The order of levels in a linear-plus-cubic potential in two dimensions

(a) A particle in two dimensions has H = −∇² + V with V = 9r³ − 4r (ħ²/2m = 1). Let E(n, ℓ) be the level with n radial nodes and angular momentum ℓ ≥ 0. Place E(1, 0) among the nodeless levels E(0, ℓ).
(b) Place E(1, 1) among the nodeless levels E(0, ℓ). The rest is as in (a).

Bounds are rounded outwards (lower ones down, upper ones up). Percentages come from the rounded numbers as printed.

(a) Sector ℓ = 0. Here ∇²ψ = ψ″ + ψ′/r, with weight r. Let ξ = P exp(−∫W dr) have one node. States that vanish at ξ's node form a subspace of codimension one, on which Barta's argument works on each side, so E(1, 0) ≥ inf U with U = Hξ/ξ = V + div W − W² + (2WP′ − ∇²P)/P and div W = W′ + W/r. W is chosen to cancel the pole, and primes mean d/dr. Take P = r − 7/12 and W = 13r/3 − 421/252. Then
  2WP′ − ∇²P = 26r/3 − 421/126 − 1/r = (26/3 + 12/(7r))(r − 7/12)
  V + div W − W² = 9r³ − 169r²/9 + 3961r/378 + 373127/63504 − 421/(252r)
  U = 9r³ − 169r²/9 + 3961r/378 + 923495/63504 + 11/(252r)
  r(U − 91/6) = 9r⁴ − 169r³/9 + 3961r²/378 − 39649r/63504 + 11/252 = 9(r² − 169r/162 + 1/30)² + 8599r²/102060 + 499r/317520 + 53/1575 ≥ 0
so E(1, 0) ≥ 91/6 > 15.16.

Take φ = r² e^(−5r) and the orthogonal χ = (r − 3/5)φ. Matrix elements are taken as (g, Hh) = ∫(g′h′ + Vgh). Averaging over the normalized φ², ⟨rⁿ⁺¹⟩/⟨rⁿ⟩ = (n + 6)/10, so ⟨1/r²⟩ = 5, ⟨1/r⟩ = 2, ⟨r⟩ = 3/5, ⟨r²⟩ = 21/50, ⟨r³⟩ = 42/125, ⟨r⁴⟩ = 189/625 and ⟨r⁵⟩ = 189/625. Then
  (φ, Hφ) = ⟨9r³ − 4r + 25 − 20/r + 4/r²⟩ = 378/125 − 12/5 + 25 − 40 + 20 = 703/125
  (φ, Hχ) = ⟨9r⁴ − 27r³/5 − 4r² + 137r/5 − 40 + 18/r − 12/(5r²)⟩ = 1701/625 − 1134/625 − 42/25 + 411/25 − 40 + 36 − 12 = −208/625
  (χ, Hχ) = ⟨9r⁵ − 54r⁴/5 − 19r³/25 + 149r²/5 − 1536r/25 + 48 − 72/(5r) + 36/(25r²)⟩ = 1701/625 − 10206/3125 − 798/3125 + 3129/250 − 4608/125 + 48 − 144/5 + 36/5 = 7827/6250
  ‖χ‖² = ⟨r² − 6r/5 + 9/25⟩ = 21/50 − 18/25 + 9/25 = 3/50
The Ritz values solve (E − 703/125)(E − 2609/125) = 86528/46875, so E(0, 0) ≤ 1656/125 − √((953/125)² + 86528/46875) < 5.51 and E(1, 0) ≤ 1656/125 + √((953/125)² + 86528/46875) < 21.00.

Sector ℓ = 2, where ψ = r²f(r) times a harmonic and the weight is r⁵. The state f = e^(−a²r²/2) has ⟨rⁿ⁺²⟩/⟨rⁿ⟩ = (n + 6)/(2a²) and ⟨r⟩ = 15√π/(16a), and kinetic energy 3a². So ⟨H⟩ = 3a² + 945√π/(32a³) − 15√π/(4a), which has a minimum near a = 1.86, and a = 9/5 gives E(0, 2) ≤ 243/25 + 4375√π/864 − 25√π/12 < 15.01.

Sector ℓ = 3, where ψ = r³f(r) times a harmonic and the weight is r⁷. Here H ≥ inf U with U = V + div W − W² and div W = W′ + 7W/r. For W = 27r/5 − 14/5 + 19/(20r),
  div W = 216/5 − 98/(5r) + 57/(10r²) and W² = 729r²/25 − 756r/25 + 181/10 − 133/(25r) + 361/(400r²)
  U = 9r³ − 729r²/25 + 656r/25 + 251/10 − 357/(25r) + 1919/(400r²)
  r²(U − 43/2) = 9r⁵ − 729r⁴/25 + 656r³/25 + 18r²/5 − 357r/25 + 1919/400 = (r − 2/3)²[(r − 4/3)²(9r + 71/25) + 4(r − 17/15)² + 6242/62775] + (5476/62775)(r − 1429/888)² ≥ 0
so E(0, 3) ≥ 43/2 = 21.5.

So E(0, 2) < E(1, 0) < E(0, 3), with 15.16 ≤ E(1, 0) ≤ 21.00, a width of 46% of its numerical height above E(0, 0). Numerically (uncertified), E(1, 0) ≈ 15.956, E(0, 0) ≈ 3.176, E(0, 2) ≈ 14.876 and E(0, 3) ≈ 21.734.

(b) Sector ℓ = 1. Writing ψ = re^(iθ)f(r) makes f a radial function in 4 dimensions, with ∇²f = f″ + 3f′/r and weight r³. States that vanish at ξ's node form a subspace of codimension one, on which Barta's argument works on each side, so E(1, 1) ≥ inf U with U = Hξ/ξ = V + div W − W² + (2WP′ − ∇²P)/P and div W = W′ + 3W/r. Take P = r − 3/4 and W = 35r/8 − 41/32. Then
  2WP′ − ∇²P = 35r/4 − 41/16 − 3/r = (35/4 + 4/r)(r − 3/4)
  V + div W − W² = 9r³ − 1225r²/64 + 923r/128 + 16239/1024 − 123/(32r)
  U = 9r³ − 1225r²/64 + 923r/128 + 25199/1024 + 5/(32r)
  r(U − 641/30) = 9r⁴ − 1225r³/64 + 923r²/128 + 49793r/15360 + 5/32 = r(r − 6/5)²(9r + 787/320) + (491/3200)(r − 1)² + 2729r/384000 + 9/3200 ≥ 0
so E(1, 1) ≥ 641/30 > 21.36.

Take φ = r^(5/2) e^(−6r) and the orthogonal χ = (r − 3/4)φ. Averaging over the normalized φ², ⟨rⁿ⁺¹⟩/⟨rⁿ⟩ = (n + 9)/12, so ⟨1/r²⟩ = 18/7, ⟨1/r⟩ = 3/2, ⟨r⟩ = 3/4, ⟨r²⟩ = 5/8, ⟨r³⟩ = 55/96, ⟨r⁴⟩ = 55/96 and ⟨r⁵⟩ = 715/1152. Then
  (φ, Hφ) = ⟨9r³ − 4r + 36 − 30/r + 25/(4r²)⟩ = 165/32 − 3 + 36 − 45 + 225/14 = 2067/224
  (φ, Hχ) = ⟨9r⁴ − 27r³/4 − 4r² + 39r − 63 + 125/(4r) − 75/(16r²)⟩ = 165/32 − 495/128 − 5/2 + 117/4 − 63 + 375/8 − 675/56 = −125/896
  (χ, Hχ) = ⟨9r⁵ − 27r⁴/2 + 17r³/16 + 42r² − 393r/4 + 173/2 − 30/r + 225/(64r²)⟩ = 715/128 − 495/64 + 935/1536 + 105/4 − 1179/16 + 173/2 − 45 + 2025/224 = 16805/10752
  ‖χ‖² = ⟨r² − 3r/2 + 9/16⟩ = 5/8 − 9/8 + 9/16 = 1/16
The Ritz values solve (E − 2067/224)(E − 16805/672) = 15625/50176, so E(0, 1) ≤ 11503/672 − √((2651/336)² + 15625/50176) < 9.21 and E(1, 1) ≤ 11503/672 + √((2651/336)² + 15625/50176) < 25.03.

Sector ℓ = 2, where ψ = r²f(r) times a harmonic and the weight is r⁵. The state f = e^(−a²r²/2) has ⟨rⁿ⁺²⟩/⟨rⁿ⟩ = (n + 6)/(2a²) and ⟨r⟩ = 15√π/(16a), and kinetic energy 3a². So ⟨H⟩ = 3a² + 945√π/(32a³) − 15√π/(4a), which has a minimum near a = 1.86, and a = 9/5 gives E(0, 2) ≤ 243/25 + 4375√π/864 − 25√π/12 < 15.01.

Sector ℓ = 4, where ψ = r⁴f(r) times a harmonic and the weight is r⁹. Here H ≥ inf U with U = V + div W − W² and div W = W′ + 9W/r. For W = 4r,
  div W = 40 and W² = 16r²
  U = 9r³ − 16r² − 4r + 40
  U − 55/2 = 9r³ − 16r² − 4r + 25/2 = 9r(r − 4/3)² + 8(r − 5/4)² ≥ 0
so E(0, 4) ≥ 55/2 = 27.5.

So E(0, 2) < E(1, 1) < E(0, 4), with 21.36 ≤ E(1, 1) ≤ 25.03, a width of 25% of its numerical height above E(0, 1). These bounds don't place E(0, 3). Numerically (uncertified), E(1, 1) ≈ 23.134, E(0, 1) ≈ 8.590, E(0, 2) ≈ 14.876, E(0, 3) ≈ 21.734 and E(0, 4) ≈ 29.028.